# A lower bound for every wave function made of electron pairs in fixed orbitals: one Ge–Ge σ bond and one Ge–H σ bond of digermane with its H3–Ge1–Ge2–H6 dihedral at 180°

Digermane (Ge₂H₆, SMILES [GeH3][GeH3], with its heavy atoms numbered from the left), turned about its Ge1–Ge2 bond so that the dihedral H3–Ge1–Ge2–H6 is 180° (from 60°). Bond lengths in Å: Ge1–Ge2 2.36; Ge1–H4 1.50. We keep 4 electrons in 4 localized RHF/def2-SVP orbitals, and freeze the other 66. Filled in the mean field: 1 = σ(Ge1–H4), 2 = σ(Ge1–Ge2). Empty: 3 = σ*(Ge1–Ge2), 4 = σ*(Ge1–H4). Only h_pp and the Coulomb and exchange integrals are kept, as no others matter below.

H = Σ h_pq E_pq + ½ Σ (pq|rs) (E_pq E_rs − δ_qr E_ps), where E_pq = a†_p↑ a_q↑ + a†_p↓ a_q↓. It is defined by these rounded integrals, in millihartree, with h_pq = h_qp and (pq|rs) = (qp|rs) = (rs|pq). Any others are zero.
h11 = −1631, h22 = −1537, h33 = −919, h44 = −987
(11|11) = 570, (11|22) = 260, (11|33) = 254, (11|44) = 481, (22|22) = 481, (22|33) = 370, (22|44) = 279, (33|33) = 327, (33|44) = 265, (44|44) = 453
(12|12) = 8, (13|13) = 13, (14|14) = 113, (23|23) = 69, (24|24) = 16, (34|34) = 15

Proved bounds are rounded outwards, the gaps between them come from the printed numbers, and a number after “at most” is rounded up. Means, estimates and other approximate numbers below are rounded one at a time, so a list of them can miss its exact total in the last digit, and one that shows as zero may just be small.

Let E be the lowest energy of 4 electrons among states in which each of these orbitals is either empty or doubly occupied (seniority zero). They include perfect pairing, the antisymmetrized geminal power and pair coupled cluster in these orbitals, so a lower bound on E limits the expectation value of H in any of those wave functions.

## Pairs as hard-core bosons

Let b_p = a_p↓ a_p↑ and N_p = b_p†b_p, which is 0 or 1. The b of different orbitals commute, and b_p b_p† = 1 − N_p. On these states
H = Σ_p (2 h_pp + (pp|pp)) N_p + Σ_{p<q} (4 (pp|qq) − 2 K_pq) N_p N_q + Σ_{p<q} K_pq (b_p†b_q + b_q†b_p),
with K_pq = (pq|pq). Count departures from the mean-field state Φ by x_i = 1 − N_i for its filled orbitals and x_a = N_a for its empty ones. Then the first two sums are
D = −4261 + 1668 x1 + 1569 x2 + 821 x3 + 1261 x4 + 1024 x1x2 − 990 x1x3 − 1698 x1x4 − 1342 x2x3 − 1084 x2x4 + 1030 x3x4

## A trial state

Moving a pair from i to a raises D by some Δ. If that were the only excitation, it would have the amplitude −t, with t = K/(Δ/2 + √(Δ²/4 + K²)), and would lower the energy by K t. These are the main ones.

| i → a | K | Δ | t | K t |
| --- | --- | --- | --- | --- |
| 1 → 3 | 13 | 1499 | 0.009 | 0.1 |
| 1 → 4 | 113 | 1231 | 0.091 | 10.3 |
| 2 → 3 | 69 | 1048 | 0.0656 | 4.5 |
| 2 → 4 | 16 | 1746 | 0.009 | 0.1 |

Tuning the amplitudes numerically for the lowest energy gives
ψ = exp(−0.01 b3†b1 − 0.09 b4†b1 − 0.07 b3†b2 − 0.01 b4†b2) Φ.
Summing exactly over its 6 configurations gives ⟨x⟩ ≈ (0.008, 0.005, 0.005, 0.008). D has the mean −4245.67 and the hops −30.28, both rounded up, so E ≤ −4275.9.

## A nearly linear bound on D

The squares will need a positive multiple of each x, so first get rid of most of D's products. They are large, but they are nearly those of the square of the total charge. With y_i = −x_i and y_a = x_a, the sum Σ y is zero, so we may subtract (Σ λ_p y_p)(Σ y). That takes λ_p + λ_q from the coefficient of each y_p y_q, and λ_p from that of x_p, as x² = x. If every y_p y_q had the same coefficient, taking each λ to be half of it would remove them all. In general we tune the λ numerically for the best final bound, together with the bounds on the products that remain. That tuning allows the square of any combination of the b, or of the b†, and not only the simpler squares in the next section. Tuning the λ, with general squares and nothing rounded, reaches a lower bound of about −4276.2 (computed, not proved). With
λ = (583, 451, 407, 633),
D = −4261 + 1085 x1 + 1118 x2 + 414 x3 + 628 x4 − 10 x1x2 − 482 x1x4 − 484 x2x3 − 10 x3x4
Drop the positive products. Bound each negative one by its own x, using x_p (1 − x_q) ≥ 0:
−10 x1x2 ≥ −10 x2, −482 x1x4 ≥ −234 x1 − 248 x4, −484 x2x3 ≥ −254 x2 − 230 x3, −10 x3x4 ≥ −10 x3
That leaves
D ≥ −4261 + 851 x1 + 854 x2 + 174 x3 + 380 x4

## Squares that vanish to first order

To first order in its amplitudes, a state like ψ is annihilated by B_i = b_i† + Σ_a t_ia b_a† and by B_a = b_a + Σ_i t_ia b_i. Subtract Σ z_p B_p†B_p from H. That removes the hop between i and a exactly if t_ia = K_ia/(z_i + z_a). The squares of the B also contain z_p x_p + r_p (1 − x_p), where r_p = Σ_q z_q t_pq², which we round up, and the r are what lowers the bound. A hop c between two filled or two empty orbitals becomes a square when |c| (x_p + x_q) is added, so that is taken from the x too. The z should be as large as all this allows. Subtracting μ Σ y trades the filled orbitals' coefficients against the empty ones'. The numerically tuned value μ = −344 leaves room for
z = (506, 505, 506, 714)
B1 = b1† + (13/1012) b3† + (113/1220) b4†
B2 = b2† + (69/1011) b3† + (16/1219) b4†
B3 = b3 + (13/1012) b1 + (69/1011) b2
B4 = b4 + (113/1220) b1 + (16/1219) b2

The squares' cross terms also change the hops between two filled or two empty orbitals, to c = K_pq − Σ_s z_s t_ps t_qs. The table below adds up their unrounded sizes for each orbital, and rounds up. The c are about
6.7 for 1–2, 13.9 for 3–4

| orbital | coefficient of x, with μ | z | r | sizes of its leftover hops | what is left |
| --- | --- | --- | --- | --- | --- |
| 1 | 507 | 506 | 6.21 | 6.7 | 0.51 |
| 2 | 510 | 505 | 2.48 | 6.7 | 0.78 |
| 3 | 518 | 506 | 2.44 | 14 | 0.44 |
| 4 | 724 | 714 | 4.43 | 14 | 0.43 |

No leftover is negative. Hence E ≥ −4261 − 6.21 − 2.48 − 2.44 − 4.43 = −4276.56.

The lower bound is at most 0.7 below the upper bound. Evaluating each nonnegative part in ψ shows where that slack lies.

| part | slack |
| --- | --- |
| the squares for the filled orbitals | 0.0 |
| the squares for the empty orbitals | 0.0 |
| the squares for the leftover hops | 0.3 |
| the products that were dropped or bounded | 0.2 |
| the leftover terms in x, and rounding | 0.0 |
| rounding of the total and of the rows above | 0.2 |

We also tried paying for the hops 1–2 and 3–4 with squares of B_p + B_q, for an estimated gain of up to 0.41. But rounding the new amplitudes left small hops that cost about 0.11, and in all the bound rose by only about 0.21, so we stay with the simpler proof.

## Testing a natural-orbital functional

Piris's functional PNOF7 prescribes the means of x_p x_q and b_p†b_q directly, without a wave function. Pair the orbitals as 1–4 and 2–3, and let φ_p = √(⟨x_p⟩(1 − ⟨x_p⟩)). The two orbitals of a pair are excited together, with ⟨b_i†b_a⟩ = −φ_i. Orbitals of different pairs are excited independently, and yet have ⟨b_p†b_q⟩ = −φ_p φ_q. With ⟨x⟩ = 0.009 and 0.005 for the pairs, which is near its minimum, and 0 for any other orbital, its energy is about −4276.5. That is very close to the proved bound, so we draw no conclusion from it.

## Result

So, rounding outwards, −4276.6 ≤ E ≤ −4275.9 is proved for this Hamiltonian. The window is 0.7 millihartree wide, against the 14.9 by which the upper bound lies below the mean-field determinant. Diagonalizing in floating point gives E ≈ −4276.0, which isn't part of the proof.

# The same method for 8 electrons in 6 orbitals of sulfine with its S–O bond stretched to 2.10 Å

Sulfine (CH₂OS, SMILES C=S=O), with its S–O bond stretched from 1.46 to 2.10 Å. Bond lengths in Å: C–S 1.63. We keep 8 electrons in 6 delocalized RHF/6-31G* orbitals, named by their main parts, and freeze the other 24. Filled in the mean field: 1 = σ(C–S) + sp(S) + σ(S–O), 2 = σ(C–S) − sp(S) − σ(S–O), 3 = π(C–S), 4 = sp(S) − σ(S–O). Empty: 5 = π*(C–S), 6 = σ*(C–S). Only h_pp and the Coulomb and exchange integrals are kept, as no others matter below.

H = Σ h_pq E_pq + ½ Σ (pq|rs) (E_pq E_rs − δ_qr E_ps), where E_pq = a†_p↑ a_q↑ + a†_p↓ a_q↓. It is defined by these rounded integrals, in units of 10 millihartree, with h_pq = h_qp and (pq|rs) = (qp|rs) = (rs|pq). Any others are zero.
h11 = −402, h22 = −345, h33 = −311, h44 = −312, h55 = −277, h66 = −285
(11|11) = 56, (11|22) = 47, (11|33) = 44, (11|44) = 42, (11|55) = 42, (11|66) = 51, (22|22) = 48, (22|33) = 39, (22|44) = 41, (22|55) = 37, (22|66) = 44, (33|33) = 41, (33|44) = 35, (33|55) = 40, (33|66) = 42, (44|44) = 44, (44|55) = 32, (44|66) = 37, (55|55) = 45, (55|66) = 43, (66|66) = 51
(12|12) = 11, (13|13) = 7, (14|14) = 7, (15|15) = 3, (16|16) = 8, (23|23) = 3, (24|24) = 5, (25|25) = 3, (26|26) = 8, (34|34) = 2, (35|35) = 12, (36|36) = 2, (45|45) = 1, (46|46) = 2, (56|56) = 3

Let E be the lowest energy of 8 electrons among states in which each of these orbitals is either empty or doubly occupied (seniority zero).

## Pairs as hard-core bosons

On these states
H = Σ_p (2 h_pp + (pp|pp)) N_p + Σ_{p<q} (4 (pp|qq) − 2 K_pq) N_p N_q + Σ_{p<q} K_pq (b_p†b_q + b_q†b_p),
with K_pq = (pq|pq). Count departures from the mean-field state Φ by x_i = 1 − N_i for its filled orbitals and x_a = N_a for its empty ones. Then the first two sums are
D = −1629 + 266 x1 + 172 x2 + 133 x3 + 136 x4 + 57 x5 + 137 x6 + 166 x1x2 + 162 x1x3 + 154 x1x4 − 162 x1x5 − 188 x1x6 + 150 x2x3 + 154 x2x4 − 142 x2x5 − 160 x2x6 + 136 x3x4 − 136 x3x5 − 164 x3x6 − 126 x4x5 − 144 x4x6 + 166 x5x6

## A trial state

| i → a | K | Δ | t | K t |
| --- | --- | --- | --- | --- |
| 1 → 5 | 3 | 161 | 0.019 | 0.06 |
| 1 → 6 | 8 | 215 | 0.037 | 0.30 |
| 2 → 5 | 3 | 87 | 0.034 | 0.10 |
| 2 → 6 | 8 | 149 | 0.054 | 0.43 |
| 3 → 5 | 12 | 54 | 0.2122 | 2.55 |
| 3 → 6 | 2 | 106 | 0.019 | 0.04 |
| 4 → 5 | 1 | 67 | 0.0149 | 0.01 |
| 4 → 6 | 2 | 129 | 0.016 | 0.03 |

Tuning the amplitudes numerically for the lowest energy gives
ψ = exp(−0.01 b5†b1 − 0.03 b6†b1 − 0.02 b5†b2 − 0.05 b6†b2 − 0.21 b5†b3 − 0.01 b6†b3 − 0.01 b5†b4 − 0.01 b6†b4) Φ.
Summing exactly over its 15 configurations gives ⟨x⟩ ≈ (0.001, 0.003, 0.042, 0.000, 0.043, 0.004). D has the mean −1626.076 and the hops −6.235, both rounded up, so E ≤ −1632.31.

## A nearly linear bound on D

With y_i = −x_i and y_a = x_a, the sum Σ y is zero, so we may subtract (Σ λ_p y_p)(Σ y). Tuning the λ, with general squares and nothing rounded, reaches a lower bound of about −1632.32 (computed, not proved). With
λ = (93, 73, 67, 61, 69, 97),
D = −1629 + 173 x1 + 99 x2 + 66 x3 + 75 x4 − 12 x5 + 40 x6 + 2 x1x3 + 2 x1x6 + 10 x2x3 + 20 x2x4 + 10 x2x6 + 8 x3x4 + 4 x4x5 + 14 x4x6
Keep each positive product k_ia x_i x_a whose filled and empty orbitals are joined by a hop, and drop the other positive products.
That leaves
D ≥ −1629 + 173 x1 + 99 x2 + 66 x3 + 75 x4 − 12 x5 + 40 x6 + 2 x1x6 + 10 x2x6 + 4 x4x5 + 14 x4x6

## Squares that vanish to first order

Subtract Σ z_p B_p†B_p from H. Subtract the square of b_i†b_a + t_ia too, with the weight k_ia, which uses up a kept product and costs k_ia t_ia². That removes the hop between i and a exactly if t_ia = K_ia/(z_i + z_a + k_ia). The numerically tuned value μ = −35 leaves room for
z = (113.5, 45.9, 21.3, 26.3, 22.1, 72.7)
B1 = b1† + (3/135.6) b5† + (8/188.2) b6†
B2 = b2† + (3/68) b5† + (8/128.6) b6†
B3 = b3† + (12/43.4) b5† + (2/94) b6†
B4 = b4† + (1/52.4) b5† + (2/113) b6†
B5 = b5 + (3/135.6) b1 + (3/68) b2 + (12/43.4) b3 + (1/52.4) b4
B6 = b6 + (8/188.2) b1 + (8/128.6) b2 + (2/94) b3 + (2/113) b4

The squares' cross terms also change the hops between two filled or two empty orbitals, to c = K_pq − Σ_s z_s t_ps t_qs. The table below adds up their unrounded sizes for each orbital, and rounds up. The c are about
10.79 for 1–2, 6.80 for 1–3, 6.94 for 1–4, 2.63 for 2–3, 4.90 for 2–4, 1.86 for 3–4, 2.63 for 5–6

| orbital | coefficient of x, with μ | z | r | sizes of its leftover hops | what is left |
| --- | --- | --- | --- | --- | --- |
| 1 | 138 | 113.5 | 0.143 | 24.53 | 0.113 |
| 2 | 64 | 45.9 | 0.325 | 18.33 | 0.095 |
| 3 | 31 | 21.3 | 1.723 | 11.29 | 0.133 |
| 4 | 40 | 26.3 | 0.031 | 13.7 | 0.031 |
| 5 | 23 | 22.1 | 1.783 | 2.64 | 0.043 |
| 6 | 75 | 72.7 | 0.401 | 2.64 | 0.061 |

No leftover is negative. The terms k t² add up to at most 0.049. Hence E ≥ −1629 − 0.143 − 0.325 − 1.723 − 0.031 − 1.783 − 0.401 − 0.049 = −1633.455.

The lower bound is at most 1.15 below the upper bound.

| part | slack |
| --- | --- |
| the squares for the filled orbitals | 0.16 |
| the squares for the empty orbitals | 0.15 |
| the squares for the leftover hops | 0.81 |
| the squares of the b_i†b_a + t | 0.00 |
| the products that were dropped or bounded | 0.00 |
| the leftover terms in x, and rounding | 0.01 |
| rounding of the total and of the rows above | 0.02 |

## Putting the other hops to work

A hop K between two filled or two empty orbitals was paid for by the plain square of b_p + b_q or its adjoint, which doesn't vanish on ψ. Use the square of B_p + B_q instead. It pays for part of the main hops as well, and should win back up to about K Σ_s (t_ps + t_qs)².

| hop | K | estimated gain |
| --- | --- | --- |
| 1–2 | 11 | 0.17 |
| 1–3 | 7 | 0.65 |
| 1–4 | 7 | 0.04 |
| 2–3 | 3 | 0.33 |
| 2–4 | 5 | 0.05 |
| 3–4 | 2 | 0.18 |
| 5–6 | 3 | 0.32 |

Do this for 1–2, 1–3, 1–4, 2–3, 2–4, 3–4 and 5–6. So subtract Σ Z_pq B_p†B_q, where the matrix Z has z on its diagonal and these K off it, and is positive definite. The amplitudes must now solve Σ_j Z_ij t_ja + Σ_b t_ib Z_ba + k_ia t_ia = K_ia, and r_p = Σ t_pq Z_qs t_sp. With μ = −39, take
z = (133.8, 59.7, 27.8, 35.8, 28, 79)
B1 = b1† + 0.0069 b5† + 0.0339 b6†
B2 = b2† + 0.0241 b5† + 0.0502 b6†
B3 = b3† + 0.2122 b5† + 0.0089 b6†
B4 = b4† + 0.0055 b5† + 0.0115 b6†
B5 = b5 + 0.0069 b1 + 0.0241 b2 + 0.2122 b3 + 0.0055 b4
B6 = b6 + 0.0339 b1 + 0.0502 b2 + 0.0089 b3 + 0.0115 b4

The squares' cross terms also change the hops between two filled or two empty orbitals, to c = K_pq − Z_pq − Σ t_ps Z_su t_uq. The table below adds up their unrounded sizes for each orbital, and rounds up. The c are about
−0.14 for 1–2, −0.09 for 1–3, −0.03 for 1–4, −0.21 for 2–3, −0.05 for 2–4, −0.05 for 3–4, −0.26 for 5–6

| orbital | coefficient of x, with μ | z | r | sizes of its leftover hops | what is left |
| --- | --- | --- | --- | --- | --- |
| 1 | 134 | 133.8 | 0.094 | 0.27 | 0.024 |
| 2 | 60 | 59.7 | 0.223 | 0.41 | 0.113 |
| 3 | 27 | 27.8 | 1.279 | 0.35 | 0.129 |
| 4 | 36 | 35.8 | 0.012 | 0.14 | 0.072 |
| 5 | 27 | 28 | 1.356 | 0.27 | 0.086 |
| 6 | 79 | 79 | 0.368 | 0.27 | 0.098 |

No leftover is negative. Rounding the amplitudes leaves hops between filled and empty orbitals whose sizes add up to at most 0.028. The terms k t² add up to at most 0.03. Hence E ≥ −1629 − 0.094 − 0.223 − 1.279 − 0.012 − 1.356 − 0.368 − 0.028 − 0.03 = −1632.39.

The lower bound is at most 0.08 below the upper bound.

| part | slack |
| --- | --- |
| the squares for the filled orbitals | 0.01 |
| the squares for the empty orbitals | 0.01 |
| the squares for the leftover hops | 0.02 |
| the squares of the b_i†b_a + t | 0.00 |
| the products that were dropped or bounded | 0.00 |
| the leftover terms in x, and rounding | 0.04 |

## Testing a natural-orbital functional

Piris's functional PNOF7 prescribes the means of x_p x_q and b_p†b_q directly, without a wave function. Pair the orbitals as 2–6 and 3–5, and let φ_p = √(⟨x_p⟩(1 − ⟨x_p⟩)). With ⟨x⟩ = 0.005 and 0.048 for the pairs, which is near its minimum, and 0 for any other orbital, its energy is about −1632.25. That is above the proved bound, so this test doesn't rule these means out.

## Result

So −1632.39 ≤ E ≤ −1632.31 is proved for this Hamiltonian. The window is 0.08 wide (about 0.80 millihartree), against the 3.31 by which the upper bound lies below the mean-field determinant. Diagonalizing in floating point gives E ≈ −1632.32, which isn't part of the proof.